Energy bounds for the spin-3/2 Heisenberg chain with bonds from the substitution A → AB, B → AABB

An infinite chain has spins Sₙ of length 3/2 (ħ = 1). A bond of type A adds 0.5 Sₙ·Sₙ₊₁ to H, and one of type B adds Sₙ·Sₙ₊₁. The letters are those of the infinite word that A → AB, B → AABB generates. Bound the ground-state energy per site, e.

Bounds are rounded outwards (lower ones down, upper ones up). Gaps come from the printed bounds.

The word begins ABAABBABABAABBAABBABAABB. The letter counts transform by [[1, 2], [1, 2]], with leading eigenvalue 3, so A and B have frequencies 1/2 and 1/2. Counting longer words in the substituted ones gives theirs likewise. Share each term equally among the windows of three spins that hold it. H is the sum of the windows' operators, so e is at least the mean of their lowest levels.

bonds | frequency | operator | lowest level
AA | 1/6 | 0.25 S₁·S₂ + 0.25 S₂·S₃ | −1.5
AB | 1/3 | 0.25 S₁·S₂ + 0.5 S₂·S₃ | −2.2953
BA | 1/3 | 0.5 S₁·S₂ + 0.25 S₂·S₃ | −2.2953
BB | 1/6 | 0.5 S₁·S₂ + 0.5 S₂·S₃ | −3

So e ≥ −2.2802.

On four spins equal shares give −2.3175. Shares may depend on the word, if they still add up along the chain. These optimized and rounded ones do better:

bonds | frequency | operator | lowest level
AAB | 1/6 | 0.05 S₁·S₂ + 0.3 S₂·S₃ + 0.25 S₃·S₄ | −1.8
ABA | 1/6 | 0.15 S₁·S₂ + 0.5 S₂·S₃ + 0.15 S₃·S₄ | −2.4268
ABB | 1/6 | 0.15 S₁·S₂ + 0.45 S₂·S₃ + 0.3 S₃·S₄ | −2.7
BAA | 1/6 | 0.25 S₁·S₂ + 0.3 S₂·S₃ + 0.05 S₃·S₄ | −1.8
BAB | 1/6 | 0.25 S₁·S₂ + 0.2 S₂·S₃ + 0.25 S₃·S₄ | −2.1717
BBA | 1/6 | 0.3 S₁·S₂ + 0.45 S₂·S₃ + 0.15 S₃·S₄ | −2.7

So e ≥ −2.2665.

From above, cut the chain into blocks in symmetrized ground states, so that cut bonds average to zero. For example, open blocks have ground energies −1.875 for A, −3.750 for B, −6.286 for AAB, −6.000 for ABA, −7.553 for ABB and −8.037 for BAB. Optimized cuts give e ≤ −1.562 for blocks of up to 2 spins, −1.913 for 4, −1.994 for 6 and −2.023 for 8. With up to six, the main blocks are ABBAB (66% of the spins) and BAABB (33%). After 6 substitutions A and B become blocks of 486 and 972 spins that tile the chain with the frequencies of A and B. On them, matrix-product states of bond dimension 16 have energies of at most −1040.90 and −2084.33, so the mean energy over the mean length gives e ≤ −2.143.

In the optimized lower bounds below, each window may pass to the next any operator on their common spins, which can beat the shares printed above. A gap is the distance to −2.143, as a fraction of |e| ≈ 2.143.

spins | words | equal shares | gap | optimized | gap | time
3 | 4 | −2.2802 | 6.4% | −2.2802 | 6.4% | 0.3 s
4 | 6 | −2.3175 | 8.1% | −2.266 | 5.7% | 0.9 s
5 | 8 | −2.226 | 3.9% | −2.194 | 2.4% | 5 s

Hence −2.194 ≤ e ≤ −2.143. The lower bound comes from the optimized windows of five spins in this table, by a separate certificate that is not printed.